# Completing a square for each off-diagonal term: 4 electrons in 3 orbitals of nitrous oxide with its N1–N2–O angle at 105°

Nitrous oxide (N₂O, SMILES [N-]=[N+]=O, with its heavy atoms numbered from the left), with its N1–N2–O angle set to 105°. Bond lengths in Å: N1–N2 1.11; N2–O 1.15. We keep 4 electrons in 3 localized RHF/cc-pVDZ orbitals, and freeze the other 18. Filled in the mean field: 1 = sp(N1), 2 = π(N1–N2). Empty: 3 = π*(N1–N2–O).

H = Σ h_pq E_pq + ½ Σ (pq|rs) (E_pq E_rs − δ_qr E_ps), where E_pq = a†_p↑ a_q↑ + a†_p↓ a_q↓. It is defined by these rounded integrals, in units of 5 millihartree, with h_pq = h_qp and (pq|rs) = (qp|rs) = (rs|pq). Any others are zero.
h11 = −532, h22 = −467, h33 = −294, h23 = −64
(11|11) = 157, (11|22) = 114, (11|33) = 83, (22|22) = 123, (22|33) = 101, (33|33) = 115
(12|12) = 13, (13|13) = 7, (23|23) = 24
(11|23) = 30, (22|23) = 14, (33|23) = −12
(12|13) = 9

Proved bounds are rounded outwards, the gaps between them come from the printed numbers, and a number after “at most” is rounded up. Means, estimates and other approximate numbers below are rounded one at a time, so a list of them can miss its exact total in the last digit, and one that shows as zero may just be small. The bounds and gains that are used to compare choices come from unrounded coefficients, so a proof with rounded ones can differ from them. Choices that are combined are tuned again together, so their gains do not simply add.

The aim is to bound the lowest energy E with two up and two down electrons from below, by using the Cauchy–Schwarz inequality to trade every term that moves electrons for terms that only count them.

## A trial state

H is small enough to diagonalize numerically, so we use the ground state and its energy to choose a short trial state, allowing up to nine configurations and 30 determinants in all. For an upper bound, mix these configurations, where |2↑↓⟩ means a†_1↑ a†_1↓ a†_2↑ a†_3↓ acting on the vacuum, and so on:
φ1 = |220⟩
φ2 = |202⟩
φ3 = |2↑↓⟩ − |2↓↑⟩
φ4 = |022⟩
The determinant |220⟩ has the energy −2·532 − 2·467 + 157 + 123 + 4·114 − 2·13 = −1288. By the Slater–Condon rules, the lower triangle of ⟨φi|H + 1288|φj⟩ is
φ1: 0
φ2: 24, 226
φ3: 2, −50, 238
φ4: 7, 13, −18, 360
Take ψ = 100 φ1 − 11 φ2 − 3 φ3 − 2 φ4. Then ⟨ψ|H + 1288|ψ⟩ = −28816 and ⟨ψ|ψ⟩ = 10143, so E ≤ −1288 − 28816/10143 ≤ −1290.84.

## The terms to pay for

Write a1 = a_1↑ and b1 = a_1↓, x1 = a1†a1 and y1 = b1†b1 for their occupations, x1′ = 1 − x1, and so on. Let D be the part of H that is diagonal in these occupations. The ground state can be taken even or odd under reversing all spins. Then a term and its mirror image have the same mean, so we add their coefficients, and we average over each determinant and its mirror image. Measured from −1288, D has the values
|220⟩ 0, |2↑↓⟩ 95, |↑2↓⟩ 127, |202⟩ 226, |↑↓2⟩ 267, |022⟩ 360

The amplitude of a single hop can depend on the other occupations. Wherever the hop can act, we can rewrite it by using x + x′ = 1 and the fixed numbers of electrons: the x′ add up to 1 and the y′ add up to 1. We choose the form whose pieces will be cheapest, which usually means factors that are rarely 1 in ψ:
a3†a2: −128 + 42 x1 + 60 y1 + 28 y2 − 24 y3 becomes −82 y1′ − 50 y2′ + 2 y3′

The rest of H is then Σ t (X + X†), with these terms.

| term | X | t | 2t ⟨X⟩ in ψ |
| --- | --- | --- | --- |
| 1 | a1†b2†b1a2 | 13 | 0.00 |
| 2 | a1†b3†b1a2 | 18 | 0.00 |
| 3 | a1†b3†b1a3 | 7 | 0.00 |
| 4 | a2†b2†b1a1 | 13 | 0.06 |
| 5 | a2†b3†b1a1 | 18 | −0.02 |
| 6 | a2†b3†b2a3 | 24 | 0.04 |
| 7 | a3†b3†b1a1 | 7 | −0.28 |
| 8 | a3†b3†b2a2 | 24 | −5.21 |
| 9 | y1′a3†a2 | −82 | 0.00 |
| 10 | y2′a3†a2 | −50 | −0.33 |
| 11 | y3′a3†a2 | 2 | −0.12 |

## Choosing how to factor each term

If X = ±A†B, and α and β are positive with αβ ≥ t², then
α A†A + β B†B + t (X + X†) = (αA ± tB)†(αA ± tB)/α + (β − t²/α) B†B ≥ 0.
So the term can be traded for −α A†A − β B†B, which is diagonal. In a state where these two have the means p and q, the best ratio is α/β = q/p, and the trade costs 2|t| √(pq). We want the factoring with the smallest pq, among those with at most two fermion operators in each factor. To estimate p and q, use ψ, adding 0.001 to the probability of every determinant, without normalizing again, so that none is free.

Term 5, a2†b3†b1a1:
(b3a2)†(b1a1): ⟨x2y3⟩ ≈ 0.00528 and ⟨x1y1⟩ ≈ 1.00361, which costs about 2.62
−(b1†a2)†(b3†a1): ⟨x2y1′⟩ ≈ 0.0024 and ⟨x1y3′⟩ ≈ 0.9888, which costs about 1.75
(a1†a2)†(b3†b1): ⟨x1′x2⟩ ≈ 0.0034 and ⟨y1y3′⟩ ≈ 0.9898, which costs about 2.09
(b1†b3)†(a2†a1): ⟨y1′y3⟩ ≈ 0.0034 and ⟨x1x2′⟩ ≈ 0.0158, which costs about 0.26
−(a1†b3)†(a2†b1): ⟨x1′y3⟩ ≈ 0.0024 and ⟨x2′y1⟩ ≈ 0.0148, which costs about 0.21
(a1†b1†)†(a2†b3†): ⟨x1′y1′⟩ ≈ 0.0014 and ⟨x2′y3′⟩ ≈ 0.0019, which costs about 0.06
Take (a1†b1†)†(a2†b3†).

Term 8, a3†b3†b2a2:
(b3a3)†(b2a2): ⟨x3y3⟩ ≈ 0.0163 and ⟨x2y2⟩ ≈ 0.9903, which costs about 6.10
−(b2†a3)†(b3†a2): ⟨x3y2′⟩ ≈ 0.01393 and ⟨x2y3′⟩ ≈ 0.98790, which costs about 5.63
(a2†a3)†(b3†b2): ⟨x2′x3⟩ ≈ 0.01582 and ⟨y2y3′⟩ ≈ 0.98979, which costs about 6.01
(b2†b3)†(a3†a2): ⟨y2′y3⟩ ≈ 0.01582 and ⟨x2x3′⟩ ≈ 0.98979, which costs about 6.01
−(a2†b3)†(a3†b2): ⟨x2′y3⟩ ≈ 0.01393 and ⟨x3′y2⟩ ≈ 0.98790, which costs about 5.63
(a2†b2†)†(a3†b3†): ⟨x2′y2′⟩ ≈ 0.0129 and ⟨x3′y3′⟩ ≈ 0.9869, which costs about 5.42
Take (a2†b2†)†(a3†b3†).

Term 9, y1′a3†a2:
(b1†a3)†(b1†a2): ⟨x3y1′⟩ ≈ 0.0024 and ⟨x2y1′⟩ ≈ 0.0024, which costs about 0.39
−(a2†b1†)†(a3†b1†): ⟨x2′y1′⟩ ≈ 0.001 and ⟨x3′y1′⟩ ≈ 0.001, which costs about 0.16
(y1′)†(a3†a2): ⟨y1′⟩ ≈ 0.0034 and ⟨x2x3′⟩ ≈ 0.9898, which costs about 9.51
(a2†a3)†(y1′): ⟨x2′x3⟩ ≈ 0.0158 and ⟨y1′⟩ ≈ 0.0034, which costs about 1.20
Take −(a2†b1†)†(a3†b1†).

Term 10, y2′a3†a2:
(b2†a3)†(b2†a2): ⟨x3y2′⟩ ≈ 0.0139 and ⟨x2y2′⟩ ≈ 0.0029, which costs about 0.63
−(a2†b2†)†(a3†b2†): ⟨x2′y2′⟩ ≈ 0.01293 and ⟨x3′y2′⟩ ≈ 0.00189, which costs about 0.49
(y2′)†(a3†a2): ⟨y2′⟩ ≈ 0.0158 and ⟨x2x3′⟩ ≈ 0.9898, which costs about 12.51
(a2†a3)†(y2′): ⟨x2′x3⟩ ≈ 0.0158 and ⟨y2′⟩ ≈ 0.0158, which costs about 1.58
Take −(a2†b2†)†(a3†b2†).

## Balancing the squares

Factor the other terms by the same rule. The bound will be the lowest value of what is left of D, so no determinant may be lowered too far. Each proof is tuned with a small margin for rounding and a slight preference for small α and β, which can lower its bound a little. With the ratios that suit ψ, |2↑↓⟩ would be left at about −25.0. Shifting the ratios numerically, to make the lowest value as high as possible, gives these.

| term | t | X | α A†A | β B†B | slack in ψ |
| --- | --- | --- | --- | --- | --- |
| 1 | 13 | (a2†b1†)†(a1†b2†) | 13 x2′y1′ | 13 x1′y2′ | 0.00 |
| 2 | 18 | (a2†b1†)†(a1†b3†) | 18 x2′y1′ | 18 x1′y3′ | 0.00 |
| 3 | 7 | (a3†b1†)†(a1†b3†) | 7 x3′y1′ | 7 x1′y3′ | 0.00 |
| 4 | 13 | (a1†b1†)†(a2†b2†) | 58.5 x1′y1′ | 2.89 x2′y2′ | 0.11 |
| 5 | 18 | (a1†b1†)†(a2†b3†) | 38.8 x1′y1′ | 8.36 x2′y3′ | 0.00 |
| 6 | 24 | (a3†b2†)†(a2†b3†) | 24 x3′y2′ | 24 x2′y3′ | 0.09 |
| 7 | 7 | (a1†b1†)†(a3†b3†) | 264 x1′y1′ | 0.19 x3′y3′ | 0.02 |
| 8 | 24 | (a2†b2†)†(a3†b3†) | 201 x2′y2′ | 2.87 x3′y3′ | 0.02 |
| 9 | −82 | −(a2†b1†)†(a3†b1†) | 82 x2′y1′ | 82 x3′y1′ | 0.00 |
| 10 | −50 | −(a2†b2†)†(a3†b2†) | 24.04 x2′y2′ | 104 x3′y2′ | 0.05 |
| 11 | 2 | −(a2†b3†)†(a3†b3†) | 35 x2′y3′ | 0.12 x3′y3′ | 0.03 |

What is left of D is
|220⟩ −3.18, |2↑↓⟩ −2.68, |↑2↓⟩ 70, |202⟩ −1.93, |↑↓2⟩ 204, |022⟩ −1.3
Its lowest value gives E ≥ −1288 − 3.18 = −1291.18. That is at most 0.34 below the upper bound. The slacks in the table account for 0.32, and determinants that are left above the lowest for 0.02.

## Looking for better squares

No ratios can do much better with these squares, because they can't rule out a mixture of determinants with about these probabilities, each including its mirror image, in which the terms lower the energy by as much as the squares allow:
|220⟩ 0.979, |2↑↓⟩ 0.0063, |202⟩ 0.014, |022⟩ 0.00068
These are rounded, and any under 0.000001 are left out, so they may not add up to exactly 1.

A new square can help only if it rules that mixture out.
- Another factoring can help only if its pq is smaller for the mixture.
- Putting 1 = a†a + aa† between A† and B, for any spin orbital, gives factors with one more fermion operator, which lower fewer determinants.
- A square of two products lets its term lower the energy, whatever its sign in ψ. If the term doesn't really lower the energy, add a third product that cancels the other two on ψ. Its cross terms change other terms' coefficients.

For each term, we scan all the other factorings, and all the ways to insert 1 just once in its present factoring, to find which cost least for the mixture. We also scan the terms' factors for a third product that cancels well. The candidates are the most promising few of each kind, judged by their costs and by the terms' signs in ψ.

With the best unrounded ratios, the squares so far give about −1291.14. Here are the candidates that the scan picks, with costs from the unrounded probabilities, and each with the rise from that when all the ratios are balanced again (computed, not proved).
1. Factor some of term 1 as −(b1†a1)†(b2†a2). Its cost for the mixture goes from 0.00 to 0.00. Rise: 0.00.
2. Factor some of term 3 as −(b1†a1)†(b3†a3). Its cost for the mixture goes from 0.00 to 0.00. Rise: 0.00.
3. Square a1†b1† + a2†b2† + 0.13 a3†b3† for term 4. That term's full cost for the mixture is 0.08, and it contributes 0.06 in ψ. Rise: 0.13.
4. Square a3†b2† + a2†b3† + 0.55 a2†b2† for term 6. That term's full cost for the mixture is 0.15, and it contributes 0.04 in ψ. Rise: 0.17.
5. Square a2†b2† + a3†b2† + 2.7 a2†b3† for term 10. That term's full cost for the mixture is 0.66, and it contributes −0.33 in ψ. Rise: 0.17.
We add them in turn, largest rise first, and keep up to four that each gain more than 0.03 plus 6% of the gap to the upper bound, both alone and on top of those already kept. If together they close less than 15% of that gap, we keep none.
Take candidates 3 and 4, for a bound of about −1290.85. The other large rises overlap with these.

We scan again, and try four candidates, but none raises the bound by as much as 0.01 (computed, not proved).

## The improved proof

With |A|² = A†A, subtract
45.5|a3†b2† + a2†b3† + 0.55 a2†b2†|², which takes 45.5 x3′y2′ + 45.5 x2′y3′ + 13.76375 x2′y2′ from D
53.8|a1†b1† + a2†b2† + 0.13 a3†b3†|², which takes 53.8 x1′y1′ + 53.8 x2′y2′ + 0.90922 x3′y3′ from D
That leaves t = −40.8 for term 4, t = −21.5 for term 6, t = 0.006 for term 7, t = 17.006 for term 8 and t = 0.05 for term 10.

| term | t | X | α A†A | β B†B | slack in ψ |
| --- | --- | --- | --- | --- | --- |
| 1 | 13 | (a2†b1†)†(a1†b2†) | 13 x2′y1′ | 13 x1′y2′ | 0.00 |
| 2 | 18 | (a2†b1†)†(a1†b3†) | 18 x2′y1′ | 18 x1′y3′ | 0.00 |
| 3 | 7 | (a3†b1†)†(a1†b3†) | 7 x3′y1′ | 7 x1′y3′ | 0.00 |
| 4 | −40.8 | (a1†b1†)†(a2†b2†) | 267 x1′y1′ | 6.24 x2′y2′ | 0.00 |
| 5 | 18 | (a1†b1†)†(a2†b3†) | 40.4 x1′y1′ | 8.02 x2′y3′ | 0.00 |
| 6 | −21.5 | (a3†b2†)†(a2†b3†) | 21.5 x3′y2′ | 21.5 x2′y3′ | 0.00 |
| 7 | 0.006 | (a1†b1†)†(a3†b3†) | 0.35 x1′y1′ | 0.01 x3′y3′ | 0.01 |
| 8 | 17.006 | (a2†b2†)†(a3†b3†) | 154 x2′y2′ | 1.88 x3′y3′ | 0.00 |
| 9 | −82 | −(a2†b1†)†(a3†b1†) | 82 x2′y1′ | 82 x3′y1′ | 0.00 |
| 10 | 0.05 | −(a2†b2†)†(a3†b2†) | 0.02 x2′y2′ | 0.14 x3′y2′ | 0.00 |
| 11 | 2 | −(a2†b3†)†(a3†b3†) | 52 x2′y3′ | 0.08 x3′y3′ | 0.01 |

What is left of D is
|220⟩ −2.87922, |2↑↓⟩ −2.08, |↑2↓⟩ 70, |202⟩ −1.82375, |↑↓2⟩ 204, |022⟩ −1.55
Its lowest value gives E ≥ −1288 − 2.87922 = −1290.87922. That is at most 0.04 below the upper bound. The slacks in the table account for 0.02, the squares of three products for 0.00, and determinants that are left above the lowest for 0.01. Rounding accounts for the remaining 0.01.

## Result

So, rounding outwards, −1290.88 ≤ E ≤ −1290.84 is proved for this Hamiltonian. The window is 0.04 wide (about 0.20 millihartree), against the 2.84 by which the upper bound lies below the lowest determinant. Diagonalizing in floating point gives E ≈ −1290.85, which isn't part of the proof.

# The same method for the π electrons of the formamidinium ion with its N1–C and C–N3 bonds stretched to 1.50 Å

The formamidinium ion (CH₅N₂⁺, SMILES NC=[NH2+], with its heavy atoms numbered from the left), with its N1–C and C–N3 bonds stretched from 1.30 to 1.50 Å. We keep 4 electrons in 3 delocalized RHF/6-31G orbitals, named by their main parts, and freeze the other 20. Filled in the mean field: 1 = p(N1) + p(C) + p(N3), 2 = p(N1) − p(N3). Empty: 3 = p(N1) − p(C) + p(N3).

H = Σ h_pq E_pq + ½ Σ (pq|rs) (E_pq E_rs − δ_qr E_ps), where E_pq = a†_p↑ a_q↑ + a†_p↓ a_q↓. It is defined by these rounded integrals, in units of 10 millihartree, with h_pq = h_qp and (pq|rs) = (qp|rs) = (rs|pq). Any others are zero.
h11 = −173, h22 = −166, h33 = −144, h13 = −2
(11|11) = 39, (11|22) = 39, (11|33) = 40, (22|22) = 42, (22|33) = 36, (33|33) = 50
(12|12) = 17, (13|13) = 9, (23|23) = 8
(11|13) = 1, (22|13) = 6, (33|13) = −7
(12|23) = 11

The aim is to bound the lowest energy E with two up and two down electrons from below, by using the Cauchy–Schwarz inequality to trade every term that moves electrons for terms that only count them.

## A trial state

H is small enough to diagonalize numerically, so we use the ground state and its energy to choose a short trial state, allowing up to nine configurations and 30 determinants in all. For an upper bound, mix these configurations, where |↑2↓⟩ means a†_1↑ a†_2↑ a†_2↓ a†_3↓ acting on the vacuum, and so on:
φ1 = |220⟩
φ2 = |022⟩
φ3 = |202⟩
φ4 = |↑2↓⟩ − |↓2↑⟩
The determinant |220⟩ has the energy −2·173 − 2·166 + 39 + 42 + 4·39 − 2·17 = −475. By the Slater–Condon rules, the lower triangle of ⟨φi|H + 475|φj⟩ is
φ1: 0
φ2: 9, 75
φ3: 8, 17, 72
φ4: 0, −16, −22, 84
Take ψ = 20 φ1 − 2 φ2 − 2 φ3 − φ4. Then ⟨ψ|H + 475|ψ⟩ = −704 and ⟨ψ|ψ⟩ = 410, so E ≤ −475 − 704/410 ≤ −476.71.

## The terms to pay for

The ground state can be taken even or odd under reversing all spins. Then a term and its mirror image have the same mean, so we add their coefficients, and we average over each determinant and its mirror image. Measured from −475, D has the values
|220⟩ 0, |2↑↓⟩ 26, |↑2↓⟩ 33, |202⟩ 72, |↑↓2⟩ 72, |022⟩ 75

The amplitude of a single hop can depend on the other occupations. Wherever the hop can act, we can rewrite it by using x + x′ = 1 and the fixed numbers of electrons: the x′ add up to 1 and the y′ add up to 1. We choose the form whose pieces will be cheapest, which usually means factors that are rarely 1 in ψ:
a3†a1: −4 + 2 y1 − 10 x2 + 12 y2 − 14 y3 becomes −16 y1′ − 26 y2′

The rest of H is then Σ t (X + X†), with these terms.

| term | X | t | 2t ⟨X⟩ in ψ |
| --- | --- | --- | --- |
| 1 | a1†b2†b1a2 | 17 | 0.00 |
| 2 | a1†b3†b2a2 | 22 | −0.21 |
| 3 | a1†b3†b1a3 | 9 | 0.04 |
| 4 | a2†b2†b1a1 | 17 | 0.33 |
| 5 | a2†b3†b2a1 | 22 | 0.00 |
| 6 | a2†b3†b2a3 | 8 | 0.00 |
| 7 | a3†b3†b1a1 | 9 | −1.76 |
| 8 | a3†b3†b2a2 | 8 | −1.56 |
| 9 | y1′a3†a1 | −16 | −0.16 |
| 10 | y2′a3†a1 | −26 | 0.00 |

## Choosing how to factor each term

Term 2, a1†b3†b2a2:
(b3a1)†(b2a2): ⟨x1y3⟩ ≈ 0.0162 and ⟨x2y2⟩ ≈ 0.9942, which costs about 5.58
−(b2†a1)†(b3†a2): ⟨x1y2′⟩ ≈ 0.01176 and ⟨x2y3′⟩ ≈ 0.98005, which costs about 4.72
(a2†a1)†(b3†b2): ⟨x1x2′⟩ ≈ 0.01276 and ⟨y2y3′⟩ ≈ 0.98105, which costs about 4.92
(b2†b3)†(a1†a2): ⟨y2′y3⟩ ≈ 0.013 and ⟨x1′x2⟩ ≈ 0.015, which costs about 0.61
−(a2†b3)†(a1†b2): ⟨x2′y3⟩ ≈ 0.012 and ⟨x1′y2⟩ ≈ 0.014, which costs about 0.57
(a2†b2†)†(a1†b3†): ⟨x2′y2′⟩ ≈ 0.0108 and ⟨x1′y3′⟩ ≈ 0.0034, which costs about 0.27
Take (a2†b2†)†(a1†b3†).

Term 7, a3†b3†b1a1:
(b3a3)†(b1a1): ⟨x3y3⟩ ≈ 0.02351 and ⟨x1y1⟩ ≈ 0.98937, which costs about 2.75
−(b1†a3)†(b3†a1): ⟨x3y1′⟩ ≈ 0.0118 and ⟨x1y3′⟩ ≈ 0.9776, which costs about 1.93
(a1†a3)†(b3†b1): ⟨x1′x3⟩ ≈ 0.0152 and ⟨y1y3′⟩ ≈ 0.9810, which costs about 2.20
(b1†b3)†(a3†a1): ⟨y1′y3⟩ ≈ 0.0152 and ⟨x1x3′⟩ ≈ 0.9810, which costs about 2.20
−(a1†b3)†(a3†b1): ⟨x1′y3⟩ ≈ 0.0118 and ⟨x3′y1⟩ ≈ 0.9776, which costs about 1.93
(a1†b1†)†(a3†b3†): ⟨x1′y1′⟩ ≈ 0.010756 and ⟨x3′y3′⟩ ≈ 0.976610, which costs about 1.84
Take (a1†b1†)†(a3†b3†).

Term 8, a3†b3†b2a2:
(b3a3)†(b2a2): ⟨x3y3⟩ ≈ 0.0235 and ⟨x2y2⟩ ≈ 0.9942, which costs about 2.45
−(b2†a3)†(b3†a2): ⟨x3y2′⟩ ≈ 0.0118 and ⟨x2y3′⟩ ≈ 0.9800, which costs about 1.72
(a2†a3)†(b3†b2): ⟨x2′x3⟩ ≈ 0.0128 and ⟨y2y3′⟩ ≈ 0.9810, which costs about 1.79
(b2†b3)†(a3†a2): ⟨y2′y3⟩ ≈ 0.0128 and ⟨x2x3′⟩ ≈ 0.9810, which costs about 1.79
−(a2†b3)†(a3†b2): ⟨x2′y3⟩ ≈ 0.0118 and ⟨x3′y2⟩ ≈ 0.9800, which costs about 1.72
(a2†b2†)†(a3†b3†): ⟨x2′y2′⟩ ≈ 0.0108 and ⟨x3′y3′⟩ ≈ 0.9766, which costs about 1.64
Take (a2†b2†)†(a3†b3†).

Term 9, y1′a3†a1:
(b1†a3)†(b1†a1): ⟨x3y1′⟩ ≈ 0.0118 and ⟨x1y1′⟩ ≈ 0.0044, which costs about 0.23
−(a1†b1†)†(a3†b1†): ⟨x1′y1′⟩ ≈ 0.0108 and ⟨x3′y1′⟩ ≈ 0.0034, which costs about 0.19
(y1′)†(a3†a1): ⟨y1′⟩ ≈ 0.0152 and ⟨x1x3′⟩ ≈ 0.9810, which costs about 3.91
(a1†a3)†(y1′): ⟨x1′x3⟩ ≈ 0.0152 and ⟨y1′⟩ ≈ 0.0152, which costs about 0.49
Take −(a1†b1†)†(a3†b1†).

Term 10, y2′a3†a1:
(b2†a3)†(b2†a1): ⟨x3y2′⟩ ≈ 0.0118 and ⟨x1y2′⟩ ≈ 0.0118, which costs about 0.61
−(a1†b2†)†(a3†b2†): ⟨x1′y2′⟩ ≈ 0.001 and ⟨x3′y2′⟩ ≈ 0.001, which costs about 0.05
(y2′)†(a3†a1): ⟨y2′⟩ ≈ 0.01276 and ⟨x1x3′⟩ ≈ 0.98105, which costs about 5.82
(a1†a3)†(y2′): ⟨x1′x3⟩ ≈ 0.01520 and ⟨y2′⟩ ≈ 0.01276, which costs about 0.72
Take −(a1†b2†)†(a3†b2†).

## Balancing the squares

Factor the other terms by the same rule. With the ratios that suit ψ, |022⟩ would be left at about −36.8. Shifting the ratios numerically, to make the lowest value as high as possible, gives these.

| term | t | X | α A†A | β B†B | slack in ψ |
| --- | --- | --- | --- | --- | --- |
| 1 | 17 | (a2†b1†)†(a1†b2†) | 17 x2′y1′ | 17 x1′y2′ | 0.00 |
| 2 | 22 | (a2†b2†)†(a1†b3†) | 15.37 x2′y2′ | 31.5 x1′y3′ | 0.01 |
| 3 | 9 | (a3†b1†)†(a1†b3†) | 9 x3′y1′ | 9 x1′y3′ | 0.09 |
| 4 | 17 | (a1†b1†)†(a2†b2†) | 17.3 x1′y1′ | 16.71 x2′y2′ | 0.66 |
| 5 | 22 | (a1†b2†)†(a2†b3†) | 25 x1′y2′ | 19.36 x2′y3′ | 0.00 |
| 6 | 8 | (a3†b2†)†(a2†b3†) | 8 x3′y2′ | 8 x2′y3′ | 0.00 |
| 7 | 9 | (a1†b1†)†(a3†b3†) | 49.2 x1′y1′ | 1.65 x3′y3′ | 0.33 |
| 8 | 8 | (a2†b2†)†(a3†b3†) | 42.9 x2′y2′ | 1.5 x3′y3′ | 0.32 |
| 9 | −16 | −(a1†b1†)†(a3†b1†) | 11.38 x1′y1′ | 22.5 x3′y1′ | 0.01 |
| 10 | −26 | −(a1†b2†)†(a3†b2†) | 29.6 x1′y2′ | 22.84 x3′y2′ | 0.00 |

What is left of D is
|220⟩ −3.15, |2↑↓⟩ −3.1, |↑2↓⟩ −3, |202⟩ −2.98, |↑↓2⟩ 27.7, |022⟩ −2.88
Its lowest value gives E ≥ −475 − 3.15 = −478.15. That is at most 1.44 below the upper bound. The slacks in the table account for 1.42, and determinants that are left above the lowest for 0.01. Rounding accounts for the remaining 0.01.

## Looking for better squares

No ratios can do much better with these squares, because they can't rule out a mixture of determinants with about these probabilities, each including its mirror image, in which the terms lower the energy by as much as the squares allow:
|220⟩ 0.909, |↑2↓⟩ 0.030, |202⟩ 0.031, |022⟩ 0.030
These are rounded, and any under 0.000001 are left out, so they may not add up to exactly 1.

With the best unrounded ratios, the squares so far give about −478.12. Here are the candidates that the scan picks, with costs from the unrounded probabilities, and each with the rise from that when all the ratios are balanced again (computed, not proved).
1. Factor some of term 1 as −(b1†a1)†(b2†a2). Its cost for the mixture goes from 0.00 to 0.00. Rise: 0.00.
2. Square a2†b2† + a1†b3† − 0.5 a1†b1† for term 2. That term's full cost for the mixture is 0.96, and it contributes −0.21 in ψ. Rise: 0.00.
3. Factor some of term 3 as −(b1†a1)†(b3†a3). Its cost for the mixture goes from 0.27 to 0.27. Rise: 0.00.
4. Square a3†b1† + a1†b3† + a1†b1† for term 3. That term's full cost for the mixture is 0.27, and it contributes 0.04 in ψ. Rise: 0.28.
5. Square a1†b1† + a2†b2† + 0.2 a3†b3† for term 4. That term's full cost for the mixture is 1.04, and it contributes 0.33 in ψ. Rise: 1.27.
Take candidates 4 and 5, for a bound of about −476.73.

We scan again, and try four candidates, but none raises the bound by as much as 0.01 (computed, not proved).

## The improved proof

With |A|² = A†A, subtract
30.7|a1†b1† + a2†b2† + 0.2 a3†b3†|², which takes 30.7 x1′y1′ + 30.7 x2′y2′ + 1.228 x3′y3′ from D
8|a3†b1† + a1†b3† + a1†b1†|², which takes 8 x3′y1′ + 8 x1′y3′ + 8 x1′y1′ from D
That leaves t = 1 for term 3, t = −13.7 for term 4, t = 2.86 for term 7, t = 1.86 for term 8 and t = 0 for term 9.

| term | t | X | α A†A | β B†B | slack in ψ |
| --- | --- | --- | --- | --- | --- |
| 1 | 17 | (a2†b1†)†(a1†b2†) | 17 x2′y1′ | 17 x1′y2′ | 0.00 |
| 2 | 22 | (a2†b2†)†(a1†b3†) | 9.46 x2′y2′ | 51.2 x1′y3′ | 0.00 |
| 3 | 1 | (a3†b1†)†(a1†b3†) | x3′y1′ | x1′y3′ | 0.01 |
| 4 | −13.7 | (a1†b1†)†(a2†b2†) | 12.43 x1′y1′ | 15.1 x2′y2′ | 0.00 |
| 5 | 22 | (a1†b2†)†(a2†b3†) | 26.8 x1′y2′ | 18.06 x2′y3′ | 0.00 |
| 6 | 8 | (a3†b2†)†(a2†b3†) | 8 x3′y2′ | 8 x2′y3′ | 0.00 |
| 7 | 2.86 | (a1†b1†)†(a3†b3†) | 25 x1′y1′ | 0.33 x3′y3′ | 0.01 |
| 8 | 1.86 | (a2†b2†)†(a3†b3†) | 18 x2′y2′ | 0.2 x3′y3′ | 0.01 |
| 10 | −26 | −(a1†b2†)†(a3†b2†) | 31.7 x1′y2′ | 21.33 x3′y2′ | 0.00 |

What is left of D is
|220⟩ −1.758, |2↑↓⟩ −1.695, |↑2↓⟩ −1.6, |202⟩ −1.26, |↑↓2⟩ 25.75, |022⟩ −1.13
Its lowest value gives E ≥ −475 − 1.758 = −476.758. That is at most 0.05 below the upper bound. The slacks in the table account for 0.03, the squares of three products for 0.00, and determinants that are left above the lowest for 0.01. Rounding accounts for the remaining 0.01.

## Result

So, rounding outwards, −476.76 ≤ E ≤ −476.71 is proved for this Hamiltonian. The window is 0.05 wide (about 0.50 millihartree), against the 1.71 by which the upper bound lies below the lowest determinant. Diagonalizing in floating point gives E ≈ −476.72, which isn't part of the proof.